How much frustration a ferromagnet on the maple-leaf lattice with centred hexagons survives, J = (−0.5, −1, J₃, −0.25)

Spins 1/2 sit on the infinite maple-leaf lattice with centred hexagons. Its 2D cell has seven sites (A1 to A6, B), and A5(0,−1) is A5 shifted by (0,−1) cells. Each cell's 21 bonds form four symmetry classes:
class 1, J₁ = −0.5: A1–A3, A1–A4, A2–A5(0,−1), A2–A6(0,−1), A3–A4, A5–A6 (making triangles)
class 2, J₂ = −1: A1–A2, A3–A6, A4–A5(1,0) (making dimers)
class 3, J₃ > 0: A1–A5(1,0), A1–A6(0,−1), A2–A3, A2–A4(−1,−1), A3–A5, A4–A6 (making hexagons)
class 4, J₄ = −0.25: A1–B(1,0), A2–B, A3–B, A4–B(1,1), A5–B, A6–B(1,1) (spokes, making six-arm stars)
H = Σ J Sᵢ·Sⱼ counts each bond once, with ħ = 1. Bound J₃*, the largest J₃ at which the fully polarized state is a ground state.

Bounds, including the single magnon's threshold, are rounded outwards (lower ones down, upper ones up). Gaps and percentages come from the printed bounds, but the figure after “at least” is the exact difference, rounded down.

Let p₁, p₂, p₃, p₄ average the singlet projector Π = 1/4 − S·S by class. A cell's energy exceeds the polarized state's by 3p₁ + 3p₂ − 6J₃p₃ + 1.5 p₄. Three spins obey aΠ₁₂ + bΠ₂₃ ≥ Π₁₃/(1/a + 1/b) for a, b > 0, like conductances in series. The path A1–A4–A5(1,0) spans a class-3 bond. Sharing each ferromagnetic coupling among that path's symmetry copies gives 1/2 to its one class-1 bond and 1/2 to its one class-2 bond. So J₃* ≥ 1/(2 + 2) = 1/4.

To test a magnon, tilt the spins by small angles proportional to u = 10, 10, 2, 4, −4, −2, 3 on A1, A2, A3, A4, A5, A6, B, changing sign with each step along the second axis. A bond's Π is then proportional to (Δu)², and by class Σ(Δu)² is 2 × 2² + 2 × 6² + 2 × 8² = 208, 4² + 8² = 80, 2 × 6² + 2 × 8² + 2 × 14² = 592 and 2 × 1² + 4 × 7² = 198. So J₃* ≤ (0.5 × 208 + 80 + 0.25 × 198)/592 = 467/1184 < 0.395.

Each of these optimized states lies below the polarized one for J₃ over its entry, by interval arithmetic.
state | J₃* ≤
one magnon, with Bloch phases (0°, 180°) per cell | 0.394
two magnons over 3000 nearby relative positions, with Bloch phases (0°, 0°) per cell | 0.390
three magnons over 9000 nearby relative positions, with Bloch phases (0°, 0°) per cell | 0.374
four magnons over 12000 nearby relative positions, with Bloch phases (180°, 180°) per cell | 0.381
28 unentangled spins, repeated by (2,0) (0,2), with p₃ = 0.12 | 0.411
two 14-site clusters, repeated by (2,0) (1,2), with p₃ = 0.43 | 0.401
two 14-site clusters joined by six 4-site gates, repeated by (2,0) (1,2), with p₃ = 0.49 | 0.390

Spread the coefficients of 3p₁ + 3p₂ − 6J₃p₃ + 1.5 p₄ over a cluster to make an operator W, perhaps with added terms whose weights cancel over equivalent places. If W ≥ 0, then summing its symmetry copies shows that no state lies below the polarized one, so J₃* ≥ J₃. Here are six of 49 clusters tried with tuned weights, each the best trade-off of bound and simplicity in its size range, except V, picked as a weaker contrast:
I, a class-2 bond with four of its eight neighbours: A1, A2, A3, A6(0,−1), B, B(1,0)
II, A1 with its six neighbours and one further site: A1, A5(1,0), B(1,0), A4, A6(0,−1), A2, A3, A2(1,1)
III, a class-1 bond with its eight neighbours and one further site: A1, A3, A2, A4, B, A6, A5, A6(0,−1), A5(1,0), B(1,0), A2(1,1)
IV, a class-1 triangle with its nine neighbours: A1, A3, A4, A2, A6, A5(1,0), A5, A6(0,−1), A2(1,1), B, B(1,0), B(1,1)
V, B with its six neighbours and six further sites: B, A2, A3, A5, A1(−1,0), A4(−1,−1), A6(−1,−1), A1, A6, A2(−1,0), A4(−1,0), A5(0,−1), A3(−1,−1)
VI, a class-2 bond with its eight neighbours and four further sites: A1, A2, A3, A6(0,−1), B, B(1,0), A4, A5(0,−1), A5(1,0), A4(−1,−1), A5, A4(0,−1), A6, A3(0,−1)
The table has the best J₃ at which a search by Newton's method certified each, to 0.001, with the number of free weights in brackets.
cluster | sites | equal weights | tuned weights | added pair terms | added four-site terms | gap relative to 0.374 | seconds
I | 6 | 0.312 | 0.312 (1) | none free | none free | 17% | 0.2
II | 8 | 0.273 | 0.326 (10) | 0.332 (15) | 0.337 (42) | 9.9% | 0.9
III | 11 | 0.300 | 0.338 (17) | 0.342 (39) | not run | 8.6% | 8
IV | 12 | 0.333 | 0.342 (4) | 0.343 (6) | not run | 8.3% | 3
V | 13 | 0.312 | none free | none free | not run | 17% | 1
VI | 14 | 0.303 | 0.344 (11) | 0.348 (23) | not run | 7.0% | 17

At J₃ = 0.34, number the sites of IV from 1 to 12 and share out these weights evenly:
Π, class 1, total 3: 1.9 over 1–2, 1–3, 2–3; 1.1 over 4–8, 5–7, 6–9
Π, class 2, total 3: 3 over 1–4, 2–5, 3–6
Π, class 3, total −2.04: −1.2 over 1–6, 2–4, 3–5; −0.84 over 1–8, 2–7, 3–9
Π, class 4, total 1.5: 0.7 over 1–11, 2–10, 3–12; 0.4 over 4–10, 5–12, 6–11; 0.4 over 7–10, 8–11, 9–12
Interval Cholesky factorization proves W ≥ 0.0054 outside the polarized multiplet, where it vanishes, so J₃* ≥ 0.34. The table's 0.342 comes from a separate certificate at that J₃, with the weights tuned to seven decimals.

The best lower bound is the table's entry for VI with added pair terms, whose certificate isn't printed. So 0.348 ≤ J₃* ≤ 0.374. Cluster VI closes 79% of the distance from 0.25 to 0.374. The softest single magnon found would put the threshold at 0.394, which the state of three magnons proves too high by at least 0.020.